A quantum dot of 13 unit cubes in two layers

Layer 1:
A B C D
E F G ·
H I · ·
J K · ·

Layer 2:
· · · ·
· · L ·
· · · ·
M · · ·

Layers are stacked along z, with x to the right and y up the page. Bound the lowest eigenvalue λ of the continuum −∇² in the union of A to M, with ψ = 0 on its surface. Then bound the probabilities of some well-occupied cubes.

Bounds, including those on probabilities, are rounded outwards (lower ones down, upper ones up). Gaps and the probabilities' ranges come from the printed bounds.

Enlarging the dot lowers λ, so the enclosing 4×4×2 box gives λ ≥ π²(1/16 + 1/16 + 1/4) ≥ 3.701. The ball of the same volume 13, with a radius just under 1.4587, lies lower too (Faber–Krahn), so λ ≥ π²/1.4587² ≥ 4.638. Along a wall-to-wall chord of length ℓ, the kinetic energy is at least π²/ℓ² per unit probability. Summed over the axis-parallel chords through a point, 1/ℓ² is 1/16 + 1/4 + 1/4 = 9/16 in J; 1/9 + 1/4 + 1/4 = 11/18 in G; 1/16 + 1/16 + 1 = 9/8 in A and B; 1/16 + 1/9 + 1 = 169/144 in E and F; 1/16 + 1/4 + 1 = 21/16 in C, H, I and K; 1/16 + 1 + 1 = 33/16 in D; and no less in L and M. So λ ≥ 9π²/16 ≥ 5.551.

A plane section, which costs at least its own lowest level (certified separately), can replace two of the chords. Each cube then pays for its section and for the chord normal to it.

normal | sections and their lower bounds | a cheapest cube | λ ≥
x | AEHJM 9.31; CGL 9.58; BFIK 10.48; D 19.73 | A: 9.31 + π²/16 | 9.92
y | EFGL 9.35; JKM 9.58; ABCD 10.48; HI 12.33 | E: 9.35 + π²/16 | 9.96
z | ABCDEFGHIJK 2.51; L, M 19.73 | G: 2.51 + π²/4 | 4.97

The inscribed 2×4×1 box ABEFHIJK gives λ ≤ 21π²/16 ≤ 12.96. A better trial state mixes the normalized ground states of four boxes, each extended by zero: u₁ on ABEFHIJK (2×4×1, level 12.96), u₂ on ABCEFG (3×2×1, level 13.44), u₃ on GL (1×1×2, level 22.21) and u₄ on JM (1×1×2, level 22.21). Where they overlap, (∫uᵢuⱼ, ∫∇uᵢ·∇uⱼ) is (0.486, 5.64) for u₁u₂; (0.0864, 0.481) for u₁u₄; (0.129, 0.779) for u₂u₃. These are rounded to the safe side, and ψ = 10u₁ + 6u₂ + u₃ + u₄ has ∫ψ² ≥ 199.596 and ∫|∇ψ|² ≤ 2520.028, so λ ≤ 12.63.

Hersch's method gives each shared face its own number p, and adds p∫ψ² over that face to the energy on one side and −p∫ψ² on the other, which changes nothing in total. Each cube then separates into intervals with these Robin coefficients at their ends (∞ at walls), and λ is at least the lowest cube's level. The table gives each interval's two coefficients and its ground state, with rounded constants and coordinates measured within the cube, and adds up the exact levels, each rounded down.

cube | x ends: ground state | y | z | level ≥
A | (∞, −0.7): sin(0.921x) | (−0.6, ∞): sin(1.05(1−y)) | (∞, ∞): sin(πz) | 0.84 + 1.10 + 9.86 = 11.80
B | (0.7, 0): cos(0.751(1−x)) | (−0.5, ∞): sin(1.17(1−y)) | (∞, ∞): sin(πz) | 0.56 + 1.35 + 9.86 = 11.77
C | (0, 2.8): cos(1.17x) | (−0.8, ∞): sin(0.759(1−y)) | (∞, ∞): sin(πz) | 1.37 + 0.57 + 9.86 = 11.80
D | (−2.8, ∞): sinh(2.78(1−x)) | (∞, ∞): sin(πy) | (∞, ∞): sin(πz) | −7.72 + 9.86 + 9.86 = 12.00
E | (∞, −0.5): sin(1.17x) | (0.2, 0.6): cos(0.848y − 0.23) | (∞, ∞): sin(πz) | 1.35 + 0.71 + 9.86 = 11.92
F | (0.5, 0.2): cos(0.802x − 0.56) | (0.9, 0.5): cos(1.11y − 0.68) | (∞, ∞): sin(πz) | 0.64 + 1.22 + 9.86 = 11.72
G | (−0.2, ∞): sin(1.43(1−x)) | (∞, 0.8): sin(1.96y) | (∞, 2.8): sin(2.43z) | 2.05 + 3.83 + 5.89 = 11.77
H | (∞, −0.2): sin(1.43x) | (0.2, −0.2): exp(0.2y) | (∞, ∞): sin(πz) | 2.05 − 0.04 + 9.86 = 11.87
I | (0.2, ∞): sin(1.69(1−x)) | (0.5, −0.9): cosh(0.986y + 0.56) | (∞, ∞): sin(πz) | 2.85 − 0.98 + 9.86 = 11.73
J | (∞, 0.8): sin(1.96x) | (∞, −0.2): sin(1.43y) | (∞, 2.8): sin(2.43z) | 3.83 + 2.05 + 5.89 = 11.77
K | (−0.8, ∞): sin(0.759(1−x)) | (∞, −0.5): sin(1.17y) | (∞, ∞): sin(πz) | 0.57 + 1.35 + 9.86 = 11.78
L | (∞, ∞): sin(πx) | (∞, ∞): sin(πy) | (−2.8, ∞): sinh(2.78(1−z)) | 9.86 + 9.86 − 7.72 = 12.00
M | (∞, ∞): sin(πx) | (∞, ∞): sin(πy) | (−2.8, ∞): sinh(2.78(1−z)) | 9.86 + 9.86 − 7.72 = 12.00

Hence λ ≥ 11.72, set by F, which beats the planes' 9.96. Subdividing tightens this. Each row below uses the optimal p on its grid for the lower bound, and Rayleigh–Ritz with piecewise triquadratic functions for the upper one. Graded parts grow as 1:3:5 from both ends.

parts per side | numbers p | functions | lower | upper | gap/upper | time
1 | 16 | 33 | 11.80 | 12.43 | 5.1% | 10 ms
2 equal | 220 | 507 | 11.97 | 12.32 | 2.8% | 50 ms
4 equal | 2128 | 5271 | 12.10 | 12.24 | 1.1% | 0.4 s
4 graded | 2128 | 5271 | 12.138 | 12.231 | 0.76% | 0.5 s
6 graded | 7596 | 19283 | 12.175 | 12.218 | 0.35% | 3.6 s

Add a potential ±v where the ground state has probability P. As a trial state it gives λ(±v) ≤ λ ± vP, so with λ ≤ 12.218, Hersch's lower bounds on λ(+v) and λ(−v) confine P.

place | v | λ(+v) ≥ | λ(−v) ≥ | proved range of P | best trial state
F | 2 | 12.650 | 11.428 | 21.6% to 39.5% | 30.7%
E | 2 | 12.345 | 11.817 | 6.3% to 20.1% | 13.6%
B | 2 | 12.335 | 11.810 | 5.8% to 20.4% | 12.8%